Three electrons in a triple well, in one dimension

Three electrons (ħ = m = 1) move in the continuum on the whole line, in the potential v(x) = −4 exp(−(x + 2)²) − 5 exp(−x²) − 5 exp(−(x − 2)²). They have the softened Coulomb repulsion w(r) = 2/√(r² + 0.0625). E is the lowest doublet, and E′ the lowest quartet.

Bounds, including those on v and orbital energies, are rounded outwards (lower ones down, upper ones up). Gaps come from the printed numbers.

Cutting the line at ±6 with Neumann conditions can only lower E, and v ≥ −0.001 outside. With one, two or three electrons out there, their repulsion dropped and the rest bounded as below, the energy is at least −7.010 − 0.001 = −7.011, −4.265 − 2 × 0.001 = −4.267 or −3 × 0.001 = −0.003. So a lower bound for |x| < 6 holds on the whole line, up to −7.011.

Inside the cuts, orbitals 1 to 4 have energies of at least −4.265, −3.762, −3.059, −2.096. Dropping w gives E ≥ −2 × 4.265 − 3.762 = −12.292.

A preliminary trial state gives E ≤ −8.24. Bazley's inequality w ≥ P[P(w + c)⁻¹P]⁻¹P − c holds for any projection P and shift c > 0. If P keeps the orbital products with energy under the cutoff −8.24 + 3c, all others stay at or above −8.24, and a finite matrix gives the bound. Projected singly, the pairs in the orbitals (1,1,2), even or odd under exchange, would trade means for harmonic means:
pair | number | ⟨w⟩ | 1/⟨1/(w + 0.3)⟩ − 0.3
(1,1) even | 1 | 2.936 | 1.897
(1,2) odd | 1.5 | 2.340 − 1.151 ≈ 1.189 | 1.026
(1,2) even | 0.5 | 2.340 + 1.151 ≈ 3.491 | 2.346
First order is about −12.292 + 2.936 + 1.5 × 1.189 + 0.5 × 3.491 ≈ −5.827. The cutoff −7.34 keeps 46 doublets and gives −8.258. The best trial state's main configurations in the first eight orbitals have these uncertified weights.
orbitals | energy | in that matrix's lowest state | in the best trial state
(1,1,3) | −2 × 4.265 − 3.059 = −11.589 | 0.2685 | 0.2637
(1,2,3) | −4.265 − 3.762 − 3.059 = −11.086 | 0.2385 | 0.2365
(1,1,2) | −2 × 4.265 − 3.762 = −12.292 | 0.1625 | 0.1531
(2,2,3) | −2 × 3.762 − 3.059 = −10.583 | 0.1285 | 0.1342
(1,1,4) | −2 × 4.265 − 2.096 = −10.626 | 0.0545 | 0.0551
(1,3,4) | −4.265 − 3.059 − 2.096 = −9.420 | 0.0388 | 0.0395
(2,3,3) | −3.762 − 2 × 3.059 = −9.880 | 0.0252 | 0.0258
all others | – | 0.0835 | 0.0921

Rayleigh–Ritz with walls at ±6 gives upper bounds, and gaps are relative to w's effect, 4.05.
c | cutoff | Neumann states | lower | upper | gap | time
0.3 | −7.34 | 46 | −8.258 | −8.229 | 0.72% | 60 ms
1 | −5.24 | 121 | −8.2498 | −8.2406 | 0.23% | 80 ms
2 | −2.24 | 313 | −8.2467 | −8.2420 | 0.12% | 0.15 s
5 | 6.76 | 1446 | −8.2444 | −8.2431 | 0.032% | 2.1 s
So −8.2444 ≤ E ≤ −8.2431. Removing electrons in turn (the least spin is lowest, by Lieb–Mattis) leaves two electrons in [−7.00938, −7.00934], costing 1.23372 to 1.23506, then one electron in [−4.26434, −4.26433], costing 2.74500 to 2.74505.

The same method encloses the other state.
state | bound without w (inside the cuts) | main orbitals and weight | lower | upper | minus E
lowest quartet | −11.086 | (1,2,3), 87% | −8.17678 | −8.17623 | [0.06632, 0.06817]

Other repulsions give:
w | E | E′ − E
0.2/√(r² + 0.0625) | [−11.6704, −11.6669] | [0.89945, 0.90306]
0.5/√(r² + 0.0625) | [−10.850, −10.839] | [0.53245, 0.54389]
1/√(r² + 0.0625) | [−9.8014, −9.7931] | [0.22375, 0.23298]
3/√(r² + 0.0625) | [−6.8897, −6.8881] | [0.0245, 0.0284]